A particle in a convex octagon

The vertices are A(4, 0), B(7, 2), C(9, 5), D(8, 7), E(1, 8), F(0, 3), G(0, 2) and H(1, 1). Bound the lowest eigenvalue λ of the continuum −∇² with hard walls.

Bounds are rounded outwards (lower ones down, upper ones up), and mean energies are rounded up. Gaps and errors come from the printed bounds.

Each side has a linear function d that vanishes on it, and a point's distance from it is d/|∇d|.

side | function | length | value at (4, 4) | length/distance
AB | d₁ = 3y + 8 − 2x | √13 | 12 | 13/12
BC | d₂ = 2y + 17 − 3x | √13 | 13 | 1
CD | d₃ = 23 − 2x − y | √5 | 11 | 5/11
DE | d₄ = 57 − x − 7y | 5√2 | 25 | 2
EF | d₅ = 5x + 3 − y | √26 | 19 | 26/19
FG | d₆ = x | 1 | 4 | 1/4
GH | d₇ = x + y − 2 | √2 | 6 | 1/3
HA | d₈ = x + 3y − 4 | √10 | 12 | 5/6

The area is S = 51, the perimeter P = 27.194, and the last column adds up to Q = 7.3230. As 36d₁ + 13d₄ + 17d₅ = 1080, the inradius is R ≤ 1080/(36√13 + 65√2 + 17√26) ≤ 3.502. With j = 2.4048255… the first zero of J₀, the classical inequalities for convex regions give:

name | inequality | bound
Hersch | λ ≥ (π/2R)² | 0.2011
Makai | λ ≥ (πP/4S)² | 0.1753
Faber–Krahn | λ ≥ πj²/S | 0.3562
Pólya–Szegő | λ ≤ j²Q/2S | 0.4152
Pólya | λ ≤ (πP/2S)² | 0.7016

Next, |∇ψ|² = (1/10)(∂xψ + 3∂yψ)² + (1/10)(3∂xψ − ∂yψ)². The longest chords in these directions are (53/22)×(1, 3) (between A and (141/22, 159/22)) and (43/16)×(3, −1) (between C and (15/16, 123/16)). On a chord t×v, the squared derivative along v costs at least π²/t², so λ ≥ π²(242/14045 + 128/9245) ≥ 0.3067.

Barta's bound is the infimum of −∇²φ/φ for a positive φ. With φ = d₁^0.1 d₂^0.9 d₃^0.3 d₄^0.8 d₅^0.9 d₆^0.1 d₇^0.1 d₈^0.8 that ratio is

1.17/d₁² + 1.17/d₂² + 1.05/d₃² + 8/d₄² + 2.34/d₅² + 0.09/d₆² + 0.18/d₇² + 1.6/d₈² − 2.16/(d₁d₂) − 0.06/(d₁d₃) + 3.04/(d₁d₄) + 2.34/(d₁d₅) + 0.04/(d₁d₆) − 0.02/(d₁d₇) − 1.12/(d₁d₈) − 2.16/(d₂d₃) + 15.84/(d₂d₄) + 27.54/(d₂d₅) + 0.54/(d₂d₆) + 0.18/(d₂d₇) − 4.32/(d₂d₈) − 4.32/(d₃d₄) + 4.86/(d₃d₅) + 0.12/(d₃d₆) + 0.18/(d₃d₇) + 2.4/(d₃d₈) − 2.88/(d₄d₅) + 0.16/(d₄d₆) + 1.28/(d₄d₇) + 28.16/(d₄d₈) − 0.9/(d₅d₆) − 0.72/(d₅d₇) − 2.88/(d₅d₈) − 0.02/(d₆d₇) − 0.16/(d₆d₈) − 0.64/(d₇d₈).

Exact Bernstein coefficients on 13 triangles show it to be at least 0.274. At (3.8, 3.4), where d = (10.6, 12.4, 12, 29.4, 18.6, 3.8, 5.2, 10), it is 0.2749. This bound is below Faber–Krahn's.

Crouzeix–Raviart elements prove λ₂ ≥ 0.861, so Temple's bound is mean − variance/(0.861 − mean). The trial states are d₁d₂d₃d₄d₅d₆d₇d₈ times a polynomial. The mean energy and variance below belong to the polynomial that is best for Temple, and Rayleigh's upper bound has its own.

degree | terms | mean | variance | Temple | Rayleigh | gap/Rayleigh | time
0 | 1 | 0.5321 | 0.17166 | 0.0101 | 0.5321 | 98% | 10 ms
1 | 3 | 0.4616 | 0.099453 | 0.2125 | 0.4476 | 53% | 20 ms
2 | 6 | 0.4486 | 0.0927 | 0.2238 | 0.4140 | 46% | 20 ms
4 | 15 | 0.4521 | 0.08156 | 0.2526 | 0.3932 | 36% | 30 ms
6 | 28 | 0.4493 | 0.0696 | 0.2802 | 0.3865 | 28% | 50 ms
8 | 45 | 0.44341 | 0.05994 | 0.2998 | 0.3842 | 22% | 90 ms

Lehmann–Goerisch with 1096 quintic finite-element functions gives 0.3820002 ≤ λ ≤ 0.3820009. Measured from the latter, Temple's error at degree 8 is about 37 times Rayleigh's. At F, with 168.7°, ψ grows as r^1.07, but these polynomials as r².